When does the tail 1/r⁸ − 1/r¹² outside a hard core first bind in two dimensions, |m| = 1? Pointwise and averaged bounds

Take H = −∇² − g v(r) (ħ = 1, mass ½) in the continuum in two dimensions, with v(r) = 1/r⁸ − 1/r¹² outside a hard core at r = 1, where the wavefunction vanishes. Bound states with |m| = 1 appear at g = g₁, g₂, …. Write the radial function at zero energy as f/r, and bound g₁ by iterating from f₀ = 1 − 1/r. Compare the start 1 − 1/r², and the case of |m| = 2.

Bounds are rounded outwards (lower ones down, upper ones up), and Temple's parameter ρ is rounded down. Errors and gaps come from the printed numbers.

Let h = Gf be the bounded solution of −h″ + h′/r = v f with h(1) = 0. G has a positive kernel and eigenvalues 1/gⱼ, so g₁ lies between the extremes of f/Gf for any positive f (Collatz–Wielandt). Put fₙ₊₁ = Gfₙ.

v f₀ = 1/r⁸ − 1/r⁹ − 1/r¹² + 1/r¹³
f₁ = 2609/720720 − 1/(48r⁶) + 1/(63r⁷) + 1/(120r¹⁰) − 1/(143r¹¹)
f₀/f₁ has an interior minimum just above 112.2 at r ≈ 1.2, and has its maximum 1/(2609/720720) = 720720/2609 ≈ 276.24 at r = ∞. Then f₂, f₃ and f₄ are found in the same way, but not written out.

G is symmetric, so aᵢ₊ⱼ = ∫₁^∞ v fᵢ fⱼ dr/r depends only on i + j, and each aₖ/aₖ₊₁ is a Rayleigh quotient above g₁.
a₀ = 1/8 − 2/9 + 1/10 − 1/12 + 2/13 − 1/14 = 61/32760 ≈ 0.001862027
a₁ ≈ 0.00001531216, a₀/a₁ = 548920944/4513987 ≈ 121.6045
a₂ ≈ 1.270687×10⁻⁷, a₁/a₂ ≈ 120.5030
a₃ ≈ 1.055893×10⁻⁹, a₂/a₃ ≈ 120.3424
a₄ ≈ 8.776152×10⁻¹², a₃/a₄ ≈ 120.3139

Temple's inequality needs a number ρ ≤ g₂. Here Tr G = ∫₁^∞ r v (1 − 1/r²) dr/2 = 1/80 = 0.0125, so g₁ ≤ a₁/a₂ ≤ 120.6 gives g₂ ≥ 1/(1/80 − 1/120.6) ≥ 237. With ρ = 237, g₁ ≥ (ρaₖ₊₁ − aₖ)/(ρaₖ₊₂ − aₖ₊₁) if the numerator is positive, and k = 0 gives about 0.00176695/0.0000148031. The row for fₙ gives the extremes of fₙ₋₁/fₙ, and then Temple's lower and Rayleigh's upper bound from the unrounded moments up to a₂ₙ, each pair with its relative gap.

iterate | least ratio | greatest | gap/g₁ | Temple | Rayleigh | gap/g₁
f₁ | 112.2 | 277 | 137% | 119.36 | 120.51 | 0.96%
f₂ | 118.3 | 126.4 | 6.7% | 120.284 | 120.3140 | 0.025%
f₃ | 119.74 | 121.18 | 1.2% | 120.30611 | 120.30728 | 0.00097%
f₄ | 120.17 | 120.47 | 0.25% | 120.306944 | 120.306994 | 0.000042%

A validated node count gives 120.3069809 < g₁ < 120.3069811, and g₂ ≈ 577.9. Measured from the middle of that interval, the last step divided the least ratio's error by 4.1 and Rayleigh's by 23. Knowing g₂ ≥ 577 would raise Temple's bound at f₂ to 120.30641, and cut its error from 0.019% to 0.00047%.

Starting instead from f₀ = 1 − 1/r²:
v f₀ = 1/r⁸ − 1/r¹⁰ − 1/r¹² + 1/r¹⁴
f₁ = 1/168 − 1/(48r⁶) + 1/(80r⁸) + 1/(120r¹⁰) − 1/(168r¹²)
f₀/f₁ has an interior minimum just above 115.8 at r ≈ 1.3, and has its maximum 1/(1/168) = 168 at r = ∞.
v f₁ = 1/(168r⁸) − 1/(168r¹²) − 1/(48r¹⁴) + 1/(80r¹⁶) + 7/(240r¹⁸) − 31/(1680r²⁰) − 1/(120r²²) + 1/(168r²⁴)
f₂ = 323/6652800 − 1/(8064r⁶) + 1/(20160r¹⁰) + 1/(8064r¹²) − 1/(17920r¹⁴) − 7/(69120r¹⁶) + 31/(604800r¹⁸) + 1/(52800r²⁰) − 1/(88704r²²)
f₁/f₂ has an interior minimum just above 119.8 at r ≈ 1.3, and has its maximum (1/168)/(323/6652800) = 39600/323 ≈ 122.60 at r = ∞.
a₀ = 1/8 − 1/5 + 1/7 − 1/16 = 3/560 ≈ 0.005357143
a₁ = 2689/60540480 ≈ 0.00004441656, a₀/a₁ = 324324/2689 ≈ 120.6114
a₂ = 33767/91483392000 ≈ 3.691052×10⁻⁷, a₁/a₂ = 36570400/303903 ≈ 120.3358
So a₁/a₂ gives g₁ ≤ 120.336, an error of 0.024% instead of 0.17%, and f₁/f₂ lies between 119.80 and 122.7, a gap of 2.4% instead of 6.7%.

For |m| = 2, the radial function is f/r², −h″ + 3h′/r = v f with h(1) = 0, and aᵢ₊ⱼ = ∫₁^∞ v fᵢ fⱼ dr/r³. From f₀ = 1 − 1/r:
v f₀ = 1/r⁸ − 1/r⁹ − 1/r¹² + 1/r¹³
f₁ = 1/385 − 1/(60r⁶) + 1/(77r⁷) + 1/(140r¹⁰) − 1/(165r¹¹)
f₀/f₁ has an interior minimum just above 165.4 at r ≈ 1.3, and has its maximum 1/(1/385) = 385 at r = ∞. Then f₂ is found in the same way, but not written out.
a₀ = 1/10 − 2/11 + 1/12 − 1/14 + 2/15 − 1/16 = 17/18480 ≈ 0.0009199134
a₁ ≈ 5.29085336×10⁻⁶, a₀/a₁ = 86786700/499151 ≈ 173.8686
a₂ ≈ 3.05452782×10⁻⁸, a₁/a₂ ≈ 173.2135
a₃ ≈ 1.76421644×10⁻¹⁰, a₂/a₃ ≈ 173.1379
a₄ ≈ 1.01902521×10⁻¹², a₃/a₄ ≈ 173.1279
Tr G = 1/105 ≈ 0.0095238 and g₁ ≤ a₁/a₂ ≤ 173.3 allow ρ = 266. Temple's quotient at f₂ is about (1.63829×10⁻⁸)/(9.46391×10⁻¹¹), so the moments give 173.109 ≤ g₁ ≤ 173.1279, while f₁/f₂ lies between 172.0 and 180.3. These gaps are 0.011% and 4.8% of the node count's g₁ ≈ 173.126.